One electron on the bare nuclei of C₅H₇NO (SMILES C=CC(=C)C(N)=O)

The 14 nuclei of C₅H₇NO are fixed by this idealized Z-matrix, in bohr and degrees:
C1
C2 C1 2.55
C3 C2 2.75 C1 126
C4 C3 2.55 C2 121 C1 −165
C5 C3 2.85 C2 124 C1 15
N6 C5 2.55 C3 115 C2 50
O7 C5 2.3 C3 123 C2 −135
H8 C1 2.05 C2 120 C3 180
H9 C1 2.05 C2 123 C3 0
H10 C2 2.05 C1 118 H8 0
H11 C4 2.05 C3 121 C2 180
H12 C4 2.05 C3 122 C2 0
H13 N6 1.9 C5 118 C3 175
H14 N6 1.9 C5 122 C3 5
One nonrelativistic electron in ℝ³ has H = −½Δ − Σ Zᵢ/rᵢ in atomic units. We enclose the deepest levels of this ion, C₅H₇NO⁵¹⁺.

Bounds are rounded outwards (lower ones down, upper ones up). Percentages come from the printed numbers.

Near a nucleus Z, the other 13 attract by Φ + U₁ + U₂ + …, where the multipole Uₗ has the angular mean square (Mₗrˡ)²/(2l+1), so M₁ is the field. Its 1s level should be near e = −Z²/2 − Φ. Distances are shown rounded, but all sums use them unrounded.
C1: Φ = 6/2.55 + 6/4.72 + 6/6.98 + 6/5.88 + 7/6.07 + 8/7.75 + 2×1/2.05 + 1/3.95 + 1/8.70 + 1/7.60 + 1/7.69 + 1/5.58 ≈ 9.474, so e ≈ −27.474. The fields, 0.92 from C2, 0.27 from C3, 0.24 from H8, 0.24 from H9 and 9 more, combine to M₁ = 1.47; M₂ = 0.450 and M₃ = 0.206.
C2: Φ = 6/2.55 + 6/2.75 + 6/4.61 + 6/4.94 + 7/5.80 + 8/6.85 + 1/3.99 + 1/4.05 + 1/2.05 + 1/6.49 + 1/5.09 + 1/7.66 + 1/5.40 ≈ 11.075, so e ≈ −29.075. The fields, 0.92 from C1, 0.79 from C3, 0.28 from C4, 0.25 from C5 and 9 more, combine to M₁ = 1.21; M₂ = 0.540 and M₃ = 0.243.
C3: Φ = 6/4.72 + 6/2.75 + 6/2.55 + 6/2.85 + 7/4.56 + 8/4.53 + 1/6.55 + 1/5.31 + 1/4.09 + 1/4.01 + 1/4.03 + 1/6.30 + 1/4.86 ≈ 12.658, so e ≈ −30.658. The fields, 0.92 from C4, 0.79 from C2, 0.74 from C5, 0.39 from O7 and 9 more, combine to M₁ = 0.467; M₂ = 0.563 and M₃ = 0.283.
C4: Φ = 6/6.98 + 6/4.61 + 6/2.55 + 6/4.56 + 7/6.53 + 8/5.44 + 1/8.59 + 1/7.79 + 1/5.001 + 2×1/2.05 + 1/8.09 + 1/6.89 ≈ 10.062, so e ≈ −28.062. The fields, 0.92 from C3, 0.29 from C5, 0.28 from C2, 0.27 from O7 and 9 more, combine to M₁ = 1.66; M₂ = 0.494 and M₃ = 0.205.
C5: Φ = 6/5.88 + 6/4.94 + 6/2.85 + 6/4.56 + 7/2.55 + 8/2.3 + 1/7.92 + 1/5.42 + 1/6.70 + 1/4.88 + 1/6.49 + 1/3.83 + 1/3.90 ≈ 13.216, so e ≈ −31.216. The fields, 1.5 from O7, 1.1 from N6, 0.74 from C3, 0.29 from C4 and 9 more, combine to M₁ = 0.142; M₂ = 0.774 and M₃ = 0.447.
N6: Φ = 6/6.07 + 6/5.80 + 6/4.56 + 6/6.53 + 6/2.55 + 8/4.24 + 1/7.93 + 1/5.29 + 1/7.57 + 1/6.95 + 1/8.31 + 2×1/1.9 ≈ 10.262, so e ≈ −34.762. The fields, 0.92 from C5, 0.45 from O7, 0.29 from C3, 0.28 from H13 and 9 more, combine to M₁ = 1.62; M₂ = 0.494 and M₃ = 0.236.
O7: Φ = 6/7.75 + 6/6.85 + 6/4.53 + 6/5.44 + 6/2.3 + 7/4.24 + 1/9.79 + 1/7.05 + 1/8.54 + 1/5.01 + 1/7.44 + 1/4.66 + 1/5.95 ≈ 9.414, so e ≈ −41.414. The fields, 1.1 from C5, 0.39 from N6, 0.29 from C3, 0.20 from C4 and 9 more, combine to M₁ = 2.15; M₂ = 0.613 and M₃ = 0.224.

Cutting space into disjoint balls and their exterior, with Neumann conditions, lowers every level. For a nucleus alone in a ball of radius d, the slopes of hydrogen's regular s and p solutions at Zd give floors, in units of Z²: O (d = 0.7) has its first two levels above −0.503×64 and −0.181×64; N (d = 0.8) has its first two levels above −0.503×49 and −0.181×49; C (d = 0.8) has its first two levels above −0.509×36 and −0.193×36; H (d = 0.6) has no level under −2.557. In C5's ball the others attract by at most Σ Z/(distance − 0.8) ≈ 6/5.08 + 6/4.14 + 6/2.05 + 6/3.76 + 7/1.75 + 8/1.5 + 1/7.12 + 1/4.62 + 1/5.90 + 1/4.08 + 1/5.69 + 1/3.03 + 1/3.10, which rounds up to 18.1. The exterior's potential is harmonic, so it is lowest on some ball's surface. For each ball, here are that attraction, the floors under its first two levels, and the floor under the potential on its surface.
ball | others | first | second | surface
C1 | 12.2 | −30.6 | −19.2 | −19.7
C2 | 14.5 | −32.9 | −21.5 | −22.0
C3 | 16.8 | −35.2 | −23.8 | −24.3
C4 | 13.0 | −31.4 | −20.0 | −20.5
C5 | 18.1 | −36.5 | −25.1 | −25.6
N6 | 13.4 | −38.1 | −22.3 | −22.2
O7 | 11.7 | −43.9 | −23.3 | −23.2
H14 (the worst H) | 14.7 | −17.3 | – | −16.4
So at most 7 levels lie under ρ = −25.6, set by C5's surface, and the ground energy is at least −43.9, against −1352 for the united atom.

With that count, Temple's lower bound lies about σ²/(−25.6 − e) under the energy of a trial function with variance σ². A plain 1s has σ² ≈ M₁²/Z² + 9M₂²/2Z⁴ + 45M₃²/Z⁶. The factor 1 + Σ Uₗ(1/(lZ²) + r/((l+1)Z)), over l ≤ L, cancels those multipoles and gains about 9M₁²/4Z⁴ + 15M₂²/2Z⁶ + 525M₃²/8Z⁸.
C1: σ² ≈ 1.47²/36 + 0.450²/288 + 0.206²/1037 ≈ 0.061, and with every remainder bounded it is at most 0.062, costing 0.062/1.87 = 0.033. Polarizing gains 0.0038 + 3.3×10⁻⁵ + 1.7×10⁻⁶, and leaves σ² ≤ 0.0013, 0.00021, 0.00015 for L = 1, 2, 3.
C2: σ² ≈ 1.21²/36 + 0.540²/288 + 0.243²/1037 ≈ 0.042, and with every remainder bounded it is at most 0.042, costing 0.042/3.48 = 0.012. Polarizing gains 0.0025 + 4.7×10⁻⁵ + 2.3×10⁻⁶, and leaves σ² ≤ 0.0013, 0.00015, 6.8×10⁻⁵ for L = 1, 2, 3.
C3: σ² ≈ 0.467²/36 + 0.563²/288 + 0.283²/1037 ≈ 0.0072, and with every remainder bounded it is at most 0.0074, costing 0.0074/5.06 = 0.0015. Polarizing gains 0.00038 + 5.1×10⁻⁵ + 3.1×10⁻⁶, and leaves σ² ≤ 0.0013, 9.4×10⁻⁵, 7.8×10⁻⁶ for L = 1, 2, 3.
C4: σ² ≈ 1.66²/36 + 0.494²/288 + 0.205²/1037 ≈ 0.077, and with every remainder bounded it is at most 0.078, costing 0.078/2.46 = 0.032. Polarizing gains 0.0048 + 3.9×10⁻⁵ + 1.6×10⁻⁶, and leaves σ² ≤ 0.0017, 0.00029, 0.00023 for L = 1, 2, 3.
C5: σ² ≈ 0.142²/36 + 0.774²/288 + 0.447²/1037 ≈ 0.0028, and with every remainder bounded it is at most 0.0030, costing 0.0030/5.62 = 0.00053. Polarizing gains 3.5×10⁻⁵ + 9.6×10⁻⁵ + 7.8×10⁻⁶, and leaves σ² ≤ 0.0025, 0.00026, 2.6×10⁻⁵ for L = 1, 2, 3.
N6: σ² ≈ 1.62²/49 + 0.494²/534 + 0.236²/2614 ≈ 0.054, and with every remainder bounded it is at most 0.055, costing 0.055/9.16 = 0.0060. Polarizing gains 0.0025 + 1.6×10⁻⁵ + 6.3×10⁻⁷, and leaves σ² ≤ 0.00072, 8.6×10⁻⁵, 5.7×10⁻⁵ for L = 1, 2, 3.
O7: σ² ≈ 2.15²/64 + 0.613²/910 + 0.224²/5825 ≈ 0.073, and with every remainder bounded it is at most 0.073, costing 0.073/15.8 = 0.0046. Polarizing gains 0.0025 + 1.1×10⁻⁵ + 2.0×10⁻⁷, and leaves σ² ≤ 0.00066, 6.5×10⁻⁵, 5.2×10⁻⁵ for L = 1, 2, 3.

Lehmann's method treats the 7 functions together: if (H−λ)(H−ρ) is negative on the span of m of them, m levels lie between λ and ρ. Terms between sites are bounded by Cauchy–Schwarz. This and Ritz's upper bounds take 1.0 s of interval arithmetic. The table has each level's enclosure without polarization, its widths before rounding as L grows, and the best enclosure.
level | near | L=0 | widths at L=1, 2, 3 | best | width/Φ
1 | O7 | [−41.4187, −41.4140] | 4×10⁻⁵, 4×10⁻⁶, 3×10⁻⁶ | [−41.416594, −41.416590] | 4×10⁻⁵%
2 | N6 | [−34.7685, −34.7624] | 8×10⁻⁵, 9×10⁻⁶, 6×10⁻⁶ | [−34.764948, −34.764941] | 7×10⁻⁵%
3 | C5 | [−31.21631, −31.21577] | 0.0004, 5×10⁻⁵, 6×10⁻⁶ | [−31.215925, −31.215918] | 5×10⁻⁵%
4 | C3 | [−30.6599, −30.6584] | 0.0002, 2×10⁻⁵, 2×10⁻⁶ | [−30.658868, −30.658866] | 2×10⁻⁵%
5 | C2 | [−29.087, −29.074] | 0.0004, 4×10⁻⁵, 2×10⁻⁵ | [−29.07716, −29.07713] | 0.0003%
6 | C4 | [−28.094, −28.062] | 0.0006, 0.0001, 8×10⁻⁵ | [−28.06698, −28.06688] | 0.001%
7 | C1 | [−27.507, −27.473] | 0.0007, 0.0001, 7×10⁻⁵ | [−27.47758, −27.47750] | 0.0008%

The C levels spread over at least 3.73, from C5 up to C1. To more digits C4's e is in [−28.0620412, −28.0620411], so level 6 lies between 0.00483 and 0.00494 below it. The balls' −43.9 was 6.0% too low.